Temple's bound by hand for the lowest Pᵉ level of charges −1, −1, +2 with masses 3, 1, 20

Particles 1, 2 and 3 have charges −1, −1, +2 and masses 3, 1, 20, and move in continuous space. With ħ = 1,
H = p₁²/6 + p₂²/2 + p₃²/40 − 2/r₁ − 2/r₂ + 1/r₁₂,
where r₁ and r₂ are measured from particle 3 and p₃ = −p₁ − p₂.
The Pᵉ sector has L = 1 and even parity. It has no s orbitals, so its continuum starts at E∞ = −1.30434782…, the 2p energy of the pair (1, 3), whose reduced mass is about 2.609. Enclose its lowest level E₁ with a single exponential, relative to the binding energy B = E∞ − E₁.

Bounds are rounded outwards (lower ones down, upper ones up). Gaps and the final percentages come from the printed numbers.

Removing the recoil. Particle 3's kinetic energy and a share of particle 1's attraction form a hydrogenic problem, with no s wave in this sector, so p₃²/40 − 0.261/r₁ ≥ −20 × 0.261²/8. That leaves an atom with a fixed centre:
H ≥ H′ = p₁²/6 + p₂²/2 − 1.739/r₁ − 2/r₂ + 1/r₁₂ − 0.1703025

The next level. Removing the positive term 1/r₁₂ lowers the first levels to −1.804347… (2p2p), −1.526570… (2p3p), −1.429347… (2p4p) and −1.384347… (2p5p). On 2p2p, 2p3p and 2p4p, r₁₂ has the matrix D ≈ [2.70452, −0.838313, −0.344452; −0.838313, 6.34350, −1.85352; −0.344452, −1.85352, 11.5533], and by Cauchy–Schwarz 1/r₁₂ is at least the operator that is D⁻¹ on them and 0 elsewhere (Bazley's projection). Adding D⁻¹ to their energies gives [−1.414055, 0.057682, 0.020890; 0.057682, −1.352650, 0.029622; 0.020890, 0.029622, −1.337416], with eigenvalues −1.44877, −1.36509 and −1.29027. 2p5p and the higher states stay put, so, rounding down, E₂ ≥ −1.3844. With no level in between, (H − E₁)(H + 1.3844) ≥ 0, which is Temple's E₁ ≥ ⟨H⟩ − σ²/(−1.3844 − ⟨H⟩) for a state with ⟨H⟩ < −1.3844 and variance σ².

An uncorrelated function. Take φ = A exp(−2.61r₁ − 0.4r₂), with wⱼ = xⱼ + iyⱼ, A = w₁z₂ − z₁w₂ and θᵢ the angle at particle i:
Hφ/φ ≈ −1.389653 + 0.001/r₁ − 1.16/r₂ + 1/r₁₂ − 0.0522 cos θ₃.
Here ⟨1/r₁⟩ = 1.305, ⟨1/r₂⟩ = 0.2, ⟨1/r₁₂⟩ ≈ 0.19571 and ⟨cos θ₃⟩ = 0, so ⟨H⟩ ≈ −1.389653 + 0.001305 − 0.232000 + 0.195710 = −1.424638, which rounds up to −1.4246. Also ⟨1/r₁₂²⟩ ≈ 0.050275, ⟨1/r₁²⟩ = 2.2707, ⟨1/(r₁r₁₂)⟩ ≈ 0.25719, ⟨1/r₂²⟩ = 4/75, ⟨1/(r₂r₁₂)⟩ ≈ 0.050839, ⟨cos² θ₃⟩ = 0.2 and ⟨cos θ₃/r₁₂⟩ ≈ 0.0089639. The covariances of 1/r₁, 1/r₂, 1/r₁₂ and cos θ₃ are
[0.56768, 0, 0.0017885, 0; 0, 0.013333, 0.011697, 0; 0.0017885, 0.011697, 0.011973, 0.0089639; 0, 0, 0.0089639, 0.20000].
Weighted by the coefficients in Hφ/φ, the diagonal gives 0.0000006 + 0.017941 + 0.011973 + 0.000545 and the cross terms −0.028069, so σ² ≈ 0.00239. Subtracting 0.00239/0.0402 gives −1.4841 ≤ E₁ ≤ −1.4246.

For scale, a separate calculation with 126 Hylleraas terms gives −1.432873 ≤ E₁ ≤ −1.432862, whose upper end gives B ≈ 0.129. These are several choices of exp(−αr₁ − βr₂ + γr₁₂), some tuned on a coarse grid:
choice | α, β, γ | E₁ ≤ | σ² | E₁ ≥ | gap/B
hydrogenic | 2.6086…, 0.9523…, 0 | −1.3499 | 0.0448 | none, as ⟨H⟩ > −1.3844 | –
tuned for ⟨H⟩ at γ = 0 | 2.61, 0.5, 0 | −1.4311 | 0.002906 | −1.4934 | 0.48
tuned for Temple at γ = 0 | 2.61, 0.4, 0 | −1.4246 | 0.00239 | −1.4841 | 0.46
tuned for ⟨H⟩ | 2.61, 0.5, 0 | −1.4311 | 0.002906 | −1.4934 | 0.48
tuned for Temple | 2.61, 0.4, 0 | −1.4246 | 0.00239 | −1.4841 | 0.46
exact cusps | 2.6086…, 0.9523…, 0.375 | −1.40168 | 0.0351 | −3.44 | 16

One more term, ψ = (1 + t f) A exp(−2.61r₁ − 0.4r₂), with t chosen for the lower bound:
f | t | E₁ ≤ | σ² | E₁ ≥ | gap/B
r₁r₂ cos θ₃ | 0.0028 | −1.4246 | 0.002307 | −1.4820 | 0.44
r₂² | 0.0038 | −1.4192 | 0.00217 | −1.4816 | 0.48
The table leaves out f = r₁₂, r₁₂², (r₁ − r₂)², r₁r₂, r₁, r₂ and (r₁₂ − r₂), each of which removes under 3% of the lower bound's error. For f = r₂², in Lehmann's form, E₁ ≥ −1.3844 + ‖(H + 1.3844)ψ‖²/⟨ψ|H + 1.3844|ψ⟩ ≈ −1.3844 − (0.004008 + 0.1881t + 5.135t²)/(0.04024 + 2.458t − 15.25t²), which at t = 0.0038 is at least −1.4816.

Measured from −1.432862, that function's upper bound is 11% of B higher and its lower bound 38% lower, against 290% without repulsion. Bazley's small matrix itself gives E₁ ≥ −1.4488, which is 12% lower, and so beats every Temple bound from these one- and two-term functions.